An acceptor in a cubic valence band

The Luttinger parameters are γ₁ = 1, γ₂ = 0.3 and γ₃ = 0.4. With spin-3/2 matrices J, in effective atomic units, H = 0.875p² − 0.3Σ_a p_a²J_a² − 0.4Σ_(a<b) p_ap_b(J_aJ_b + J_bJ_a) − 1/r. Enclose E, the lowest level with F_z = L_z + J_z ≡ 1/2 mod 4 and even parity, in the 3D continuum.

Bounds, including intermediate ones, are rounded outwards (lower ones down, upper ones up), and each ε up to which W ≥ 0 is proved is rounded down. Gaps and percentages come from the printed numbers.

The bands' inverse masses are 0.4 and 1.6 along [001], and 0.2 and 1.8 along [111]. The kinetic energy is ½p·Gp for a 12×12 matrix G, whose symmetric choice has eigenvalues −0.4485 (×4), 1.249 (×4), 1.6 (×2) and 2.8 (×2). The momenta commute, so 0.37iε_abc J_c + 0.13iε_abc J_c³ can be added to G_ab for free, which makes them 0.1957 (×4), 0.2080 (×4), 0.80125 (×2) and 4.39125 (×2).

The kinetic energy is at least 0.0975p², and the sector's lowest Coulomb level has n = 1, so E ≥ −1/(2·0.195·1²) ≥ −2.565. From above, the trial function e^(−λr) with nℓ, m, spin = 1s, 0, 1/2 has ⟨H⟩ = 0.5λ² − λ, and λ = 1 gives E ≤ −0.5.

To prove E ≥ ε, show that H − ε has no negative eigenvalue. For a share t of the kinetic energy, write H − ε = [t(p² + λ²)/2 − 1/r] + W. The bracket is diagonal in the Sturmians, which are Coulomb functions with the common exponent λ and ⟨1/r⟩ = 1. Its entries are tλn − 1, with n = radial nodes + ℓ + 1, so only the first few are negative. W is a sum of squares ‖Xψ‖². Projecting each Xψ on a few Sturmians can only lower it, and leaves a finite matrix (Bazley–Fox).

Take t = 0.19, λ = 3.7 and ε = −1.301, so that W = ½p·(G − 0.19)p + 0.00045. Drop the last term, which is positive. Let c₁ to c₈ be ψ's coefficients on (nℓ, m, spin) = (1s, 0, 1/2), (2s, 0, 1/2), (3s, 0, 1/2), (3d, 2, −3/2), (3d, 1, −1/2), (3d, 0, 1/2), (3d, −1, 3/2), (3d, −2, −3/2). The bracket is nonnegative on all others, and on these it gives
  −0.297c₁² + 0.406c₂² + 1.109c₃² + 1.109c₄² + 1.109c₅² + 1.109c₆² + 1.109c₇² + 1.109c₈².
Projected on n ≤ 2, the term in p·(G − t)p adds
  1.124(c₁ − (√3/3)c₃ + 0.9979c₄ − (20√6/81)c₆ + 1.140c₇ − (20√3/243)c₈)²
  + 2.773(c₄ − 0.8075c₅ + 0.5749c₆ − 0.4613c₇ + 0.05766c₈)²
  + 0.1542(c₅ − 1.865c₆ + 0.5754c₇ + 0.8372c₈)²
  + 0.1897(c₆ − 0.1042c₇ − 0.4157c₈)²
  + 0.03542(c₇ − 0.1808c₈)²
  + 0.04099(c₈)².
The sum has the diagonal 0.827, 0.406, 1.48, 5.00, 3.07, 3.16, 3.25, 1.32. Eliminating c₈ down to c₁ gives the pivots 1.32, 3.22, 2.24, 2.25, 3.13, 1.22, 0.406, 0.0073. With no negative pivots, E ≥ −1.301.

Now every square is projected on n ≤ N + 1 and ℓ ≤ max ℓ + 1. The upper bound is Rayleigh–Ritz's on n ≤ N, with its own λ, and both are checked in interval arithmetic.
N | max ℓ | functions | λ | t | lower | upper | gap/binding | seconds, given λ
1 | 0 | 1 | 3.5 | 0.194 | −1.34 | −0.50 | 0.83 | 0.1
2 | 1 | 2 | 3.5 | 0.19 | −1.28 | −0.50 | 0.77 | 0.1
3 | 2 | 8 | 3.5 | 0.17 | −1.085 | −0.960 | 0.12 | 0.1
5 | 4 | 29 | 3.5 | 0.16 | −1.040 | −1.003 | 0.036 | 0.2
7 | 5 | 59 | 3.5 | 0.16 | −1.028 | −1.0100 | 0.018 | 0.2
10 | 6 | 156 | 5 | 0.081 | −1.0206 | −1.0159 | 0.0046 | 0.3
14 | 7 | 268 | 6 | 0.056 | −1.0183 | −1.01669 | 0.0016 | 0.6
20 | 8 | 640 | 8 | 0.031 | −1.01739 | −1.01697 | 4.1e-4 | 3
λ and t are only roughly tuned in each row, so a row can do worse than an earlier bound. The binding energy obeys 1.01697 ≤ −E ≤ 1.01739, and relative gaps use its lower end. The earlier lower bounds fall short of the best upper one by 152% (G's least eigenvalue) and 28% (the worked projection).

Keeping only the lowest angular momenta, at N = 14 and the same λ, with t searched afresh:
max ℓ | its weight in ψ at N = 20 (uncertified) | lower | upper
0 | 0.7466 | −1.36 | −0.49
2 | 0.2474 | −1.040 | −0.998
4 | 0.0051 | −1.0202 | −1.0122

At N = 14 and λ = 6, a small t leaves more Sturmians with tλn < 1, and a large t makes W ≥ 0 fail sooner:
t | 1/(tλ) | W ≥ 0 is proved up to ε = | lower
0.006 | 27.8 | −0.108 | none found
0.01 | 16.7 | −0.180 | none found
0.03 | 5.56 | −0.540 | −1.0198
0.056 | 2.98 | −1.008 | −1.0183
0.11 | 1.52 | −1.980 | −1.981

The best Ritz function's moments (uncertified), with the first trial's in brackets, are ⟨1/r⟩ ≈ 2.03 (1.00), ⟨r⟩ ≈ 0.807 (1.50), ⟨p²⟩ ≈ 6.63 (1.00), ⟨J_z⟩ ≈ 0.443 (0.500) and ⟨J_z²⟩ ≈ 0.690 (0.250).

Other levels, bounded the same way:
sector | level | lower | upper | level − E ≥ | ≤
F_z ≡ 3/2 mod 4, even | 1 | −1.0179 | −1.0167 | −0.0010 | 0.0007
F_z ≡ 3/2 mod 4, odd | 1 | −0.4328 | −0.4326 | 0.5841 | 0.5848
F_z ≡ 1/2 mod 4, odd | 1 | −0.4328 | −0.4326 | 0.5841 | 0.5848

Varying a factor on γ₂ and γ₃:
factor | binding at least | at most
0.3 | 0.5224 | 0.5227
0.6 | 0.6056 | 0.6060
0.9 | 0.8404 | 0.8412
1 | 1.0169 | 1.0174